A one-dimensional cluster A₂B with contact forces

The real line holds two bosons A of mass 1 and a fixed centre B. H = Σpᵢ²/2mᵢ + Σgᵢⱼδ(xᵢ − xⱼ) over three pairs (ħ = 1), where g(AA) = −2 and g(AB) = −3. Is A₂B stable, and where is the bottom E of its spectrum?

Decimal bounds, including those on the margin of stability, are rounded outwards (lower ones down, upper ones up). Percentages come from the printed bounds.

A pair of reduced mass μ has the cusp exp(−κ|x|), with κ = −μg: κ(AA) = 2 × 1/2 = 1 and κ(AB) = 3 × 1 = 3. So A₂ is bound at −½ × 1 × 2 = −1 and AB is bound at −½ × 3 × 3 = −9/2.

Share each particle's kinetic energy equally among its attractive pairs (two for A), which then have reduced masses μ(AA) = 1 and μ(AB) = 2. That gives E ≥ −Σμg²/2 = −20.

Barta: E is at least the least Hψ/ψ of any positive ψ. The product ψ of the three cusps cancels every δ, and decays in each gap at the rate a = Σκ of the pairs spanning it. With vᵢ = −∂ᵢ ln ψ/mᵢ, the two orderings up to reflection have
ordering | a | v | Hψ/ψ = −Σ½mv² | probability
AAB | 4, 6 | −4, −2, 0 | −8 − 2 = −10 | 4/7
ABA | 4, 4 | −4, 0, 4 | −8 − 8 = −16 | 3/7
The least value, in ABA, proves E ≥ −16. The probabilities go as 1/Πa, halved for ABA with no separate mirror image, and averaging gives E ≤ −88/7 ≤ −12.5714.

The v need not be a gradient. Squaring ∂ᵢ + mᵢvᵢ proves E ≥ −max Σ½mv² whenever the separation speeds of two neighbours, before and after their exchange, add up to at least −2g: 4 for AA and 6 for AB. The centre B keeps v = 0. The optimum rounds to this, with v reversed and negated in mirror images.
ordering | v | Σ½mv²
AAB | −4.43, −2.43, 0 | 12.7649
ABA | −3.57, 0, 3.57 | 12.7449
In AAB, for instance, AA has 2 × 2 = 4 and AB has 2.43 + 3.57 = 6 with ABA. Hence E ≥ −12.7649.

For an upper bound, let the rate in a gap depend freely on the two groups that it separates: a = 3.9 for A–AB and 6.3 for B–A₂.
ordering | probability | v | Σ½mv² | contacts Σga
AAB | 0.5532 | −3.9, −2.4, 0 | 10.49 | −7.8 − 18.9 = −26.7
ABA | 0.4468 | −3.9, 0, 3.9 | 15.21 | −11.7 − 11.7 = −23.4
The unrounded entries give E ≤ −12.6293, and sums of 3, 8 and 24 such functions, with identical particles told apart and then symmetrized, give −12.6706, −12.6825 and −12.6853 (0.71 s).

Against E ≤ −12.6853, relative gaps are 58% for shared kinetic energy, 26% for Barta and 0.55% for the unrounded v, whose bound is −12.7552 (8 ms). Uncertified, the optimum's multipliers (and the trial state) give probability 0.510 (0.534) to AAB and 0.490 (0.466) to ABA, while ⟨δ⟩ is 2.26 (2.20) for AA and 3.50 (3.49) for AB.

Thresholds are −9/2 for A + AB and −1 for B + A₂. So A₂B is stable, by at least 8.1853 and at most 8.2552, against A + AB.